Si–H stretches of siletane with 3 quanta

In siletane (SMILES C1C[SiH2]C1), in one puckered conformation, take 2 Si–H bonds that share their Si atom, namely those of the SiH₂ group, and no other motion. With Δrᵢ a bond's extension and Morse parameters a = (1.47, 1.48) Å⁻¹, let xᵢ = aᵢΔrᵢ ∈ ℝ, pᵢ = −i∂/∂xᵢ and yᵢ = 1 − exp(−xᵢ). Masses, angles and B3LYP/def2-SVP force constants, rounded, give in cm⁻¹

H = 37.4p₁² + 38p₂² − 0.82p₁p₂ + 32600y₁² + 32000y₂² + 520y₁y₂.

With eigenvalues E₀ ≤ E₁ ≤ … counted by multiplicity, enclose the cluster E₆ to E₉, in which the bonds share 3 quanta. All claims are about this model, not about experiment.

Bounds, including derived ones and the highest Ritz value, are rounded outwards (lower ones down, upper ones up), and the fraction paid for each cross term is rounded up. Percentages come from the printed numbers.

Uncoupled, the Morse levels are 2208.384(v + ½) − 37.4(v + ½)² for bond 1 and 2205.448(v + ½) − 38(v + ½)² for bond 2. In products of those states the cluster's diagonal energies are 8365.5 for |30⟩; 8512.2 for |21⟩; 8506.8 for |12⟩; 8349.5 for |03⟩. Moving one quantum gives elements such as ⟨30|H|21⟩ = −4.8 and ⟨21|H|12⟩ = −5.6; for harmonic bonds 1 and 2 with a single quantum it would be −0.41·29.27 + 260/29.27 = −3.1, where 29.27 is the geometric mean of √(32600/37.4) and √(32000/38). The eigenvalues of this block are the usual local-mode estimate, and are not bounds.

To count levels, pay for each cross term out of its two squares (2|ab| ≤ a² + b²). That leaves 0.989 of the pᵢ² terms and 0.991 of the yᵢ² terms, so H is at least a sum of Morse oscillators with levels 2186.299(v + ½) − 36.9886(v + ½)² for bond 1 and 2183.392(v + ½) − 37.582(v + ½)² for bond 2. It gives E₆ ≥ 8265.3, which is 83.6 too low. But it has just 10 states with at most 3 quanta, and the lowest of the others, |04⟩, proves E₁₀ ≥ 10148.1.

That is 1632 above the highest Ritz value in those 10 products, 8516.04, so Temple's inequality, with that Ritz vector's variance, gives E₉ ≥ 8514.59. For the other levels it would divide by spacings inside the cluster. Lehmann's method needs only the outer gap: if (H − λ)(H − 10148.1) is negative on a j-dimensional space, then E_(10−j) > λ. The table gives the distance between Lehmann's and Ritz's bounds before rounding (but with their floating-point margins), for three levels and for the widest in the cluster, which is also given relative to the cluster's spread of 167.

quanta in the basis | functions | E₀ | E₆ | E₉ | widest | widest/spread | time
≤ 3 | 10 | 0.00023 | 0.88 | 1.4 | 1.5 | 0.90% | 20 ms
≤ 5 | 21 | 1.5×10⁻⁶ | 0.11 | 0.11 | 0.23 | 0.14% | 20 ms
≤ 7 | 36 | 6.2×10⁻⁸ | 0.0015 | 0.0013 | 0.0025 | 0.0015% | 40 ms
≤ 9 | 55 | 5.9×10⁻⁸ | 3.7×10⁻⁵ | 2.7×10⁻⁵ | 3.8×10⁻⁵ | 2.3×10⁻⁵% | 40 ms

The best enclosures are 2188.11986 ≤ E₀ ≤ 2188.11987 and the following. The last column is the Ritz state's weight on products with all quanta in one bond, uncertified.

level | enclosure | block's eigenvalue | which is | weight
E₆ | [8348.93258, 8348.93263] | 8349.322 | too high | 1.00
E₇ | [8364.92988, 8364.92992] | 8365.319 | too high | 1.00
E₈ | [8503.06474, 8503.06479] | 8503.452 | too high | 0.001
E₉ | [8515.46258, 8515.46261] | 8515.838 | too high | 0.0009

The same calculation encloses the lower clusters. The lowest 2 levels of a cluster span [7.2219, 7.2220] with 1 quantum, [9.4666, 9.4667] with 2 and [15.997, 15.998] with 3. So for these Si–H bonds the span provably grows from 1 to 3 quanta.

Gaps and ratios use the printed bounds unless stated. Intermediate decimals and uncertified values are each rounded from full precision.